Bottom of the lowest band, from local energies, in a tetragonal lattice with space group P4₂/n

A particle in the infinite continuum has H = −∇² + V, where

V = −4 C₁ + 2.5 C₂
C₁ = cos x cos y cos z
C₂ = sin(2x + y) sin z + sin(x − 2y) sin z

The coordinates are the phases bᵢ·r of the cell's reciprocal basis, so ∇² = ∂x² + ∂y² + 0.75∂z², with energies in units of ħ²b₁²/2m. Reciprocal vectors G = (h, j, l) have integer entries, and |G|² = h² + j² + 0.75l². Bound the least energy E₀, which is measured from V's mean.

Bounds and percentage ranges are rounded outwards (lower limits down, upper ones up). Percentages come from the printed numbers.

Term by term V ≥ −(4×1 + 2.5×2) = −9, and subdividing the cell proves V ≥ v = −5.56. To improve on E₀ ≥ −5.56, write H = (∇ + ∇S)†·(∇ + ∇S) + ε, with S real and periodic. Here ε = V + ∇²S − |∇S|² is the local energy of exp(−S). The first term is nonnegative and annihilates exp(−S), so min ε ≤ E₀ ≤ max ε (Barta).

Build S from C₁ and C₂. Each symmetrized wave C below has −∇²C = tC, so its coefficient in ∇Cᵢ·∇Cⱼ is that in CᵢCⱼ times (tᵢ + tⱼ − t)/2.

wave | t | size at most
C₁ | 2.75 | 1
C₂ | 5.75 | 2
C₃ = cos 2z | 3 | 1
C₄ = cos 2x + cos 2y | 4 | 2
C₅ = sin x sin 2z − sin y sin 2z | 4 | 2
C₆ = cos 2x cos 2z + cos 2y cos 2z | 7 | 2
C₇ = cos 2x cos 2y | 8 | 1
C₈ = sin(2x − y) sin 2z + sin(x + 2y) sin 2z | 8 | 2
C₉ = cos(3x − y) − cos(x + 3y) | 10 | 2
C₁₀ = cos 2x cos 2y cos 2z | 11 | 1
C₁₁ = sin 3x sin 2z − sin 3y sin 2z | 12 | 2
C₁₂ = cos(3x − y) cos 2z − cos(x + 3y) cos 2z | 13 | 2
C₁₃ = sin(3x + 2y) sin 2z + sin(2x − 3y) sin 2z | 16 | 2
C₁₄ = cos(4x + 2y) + cos(2x − 4y) | 20 | 2
C₁₅ = cos(4x + 2y) cos 2z + cos(2x − 4y) cos 2z | 23 | 2

C₁² = 1/8 + (1/8) C₃ + (1/8) C₄ + (1/8) C₆ + (1/8) C₇ + (1/8) C₁₀, so |∇C₁|² = 11/32 + (5/32) C₃ + (3/32) C₄ − (3/32) C₆ − (5/32) C₇ − (11/32) C₁₀
C₁C₂ = (1/8) C₅ + (1/8) C₈ + (1/8) C₁₁ + (1/8) C₁₃, so ∇C₁·∇C₂ = (9/32) C₅ + (1/32) C₈ − (7/32) C₁₁ − (15/32) C₁₃
C₂² = 1/2 − (1/2) C₃ − (1/2) C₉ + (1/2) C₁₂ − (1/4) C₁₄ + (1/4) C₁₅, so |∇C₂|² = 23/8 − (17/8) C₃ − (3/8) C₉ − (3/8) C₁₂ + (17/16) C₁₄ − (23/16) C₁₅

For S = s₁C₁ + s₂C₂, ε has mean −0.34375 s₁² − 2.875 s₂², and its terms include C₁ times −4 − 2.75 s₁ and C₂ times 2.5 − 5.75 s₂.

The coefficients −16/11 and 10/23 would make ∇²S cancel V. Tuned for a term-by-term estimate, S = −0.52 C₁ + 0.41 C₂ gives
ε = −0.5762375 − 2.57 C₁ + 0.1425 C₂ + 0.3149625 C₃ − 0.02535 C₄ + 0.119925 C₅ + 0.02535 C₆ + 0.04225 C₇ + 0.013325 C₈ + 0.0630375 C₉ + 0.09295 C₁₀ − 0.093275 C₁₁ + 0.0630375 C₁₂ − 0.199875 C₁₃ − 0.17860625 C₁₄ + 0.24164375 C₁₅.
The waves add up to at most 5.353 in size, so E₀ ≥ −5.93, which is no better than v.

Tuned for the true minimum, S = −0.87 C₁ + 0.32 C₂ gives
ε = −0.554584375 − 1.6075 C₁ + 0.66 C₂ + 0.099334375 C₃ − 0.070959375 C₄ + 0.1566 C₅ + 0.070959375 C₆ + 0.118265625 C₇ + 0.0174 C₈ + 0.0384 C₉ + 0.260184375 C₁₀ − 0.1218 C₁₁ + 0.0384 C₁₂ − 0.261 C₁₃ − 0.1088 C₁₄ + 0.1472 C₁₅.
Subdivision proves −2.05 ≤ ε ≤ 1.8 everywhere.

Since min ε is concave in S, it can be maximized numerically, and then proved by subdivision. The listed waves join S in order of their terms' sizes in the last ε above. The shortfall is measured from the upper end of −1.179 ≤ E₀ ≤ −1.178, which Ritz's method and a Schur complement give in 451 fully symmetric functions (the ground state is positive, so it has that symmetry).

waves in S | rounded coefficients of C₁, C₂ | E₀ ≥ | relative shortfall | time
C₁ and C₂ | −0.87, 0.31 | −2.04 | 73% | 0.2 s
+ C₅, C₁₃ | −0.83, 0.30 | −2.04 | 73% (no gain) | 0.6 s
+ C₁₀, C₁₁, C₁₅ | −1.1, 0.38 | −1.63 | 38% | 6.9 s
+ C₃, C₄, C₆, C₇, C₈, C₉, C₁₂, C₁₄ | −1.1, 0.39 | −1.43 | 21% | 0.8 s
+ 15 more from the previous row's ε | −1.3, 0.40 | −1.34 | 14% | 1.6 s

The dual of the first row minimizes the energy over densities subject only to the uncertainty relation ⟨−∇²⟩ ≥ (121/64) ⟨C₁⟩²/⟨11/32 + (5/32) C₃ + (3/32) C₄ − (3/32) C₆ − (5/32) C₇ − (11/32) C₁₀⟩ and those for other mixtures of C₁ and C₂. These means are uncertified:

mean of | relaxed density | ground state
C₁ | 0.32 | 0.32
C₂ | −0.71 | −0.36
−∇² | 1.0 | 1.0

Second-order perturbation theory gives −4²×(1/8)/2.75 − 2.5²×(1/2)/5.75 ≈ −1.2708, which is provably too low, by 7.7% to 7.9% of |E₀|.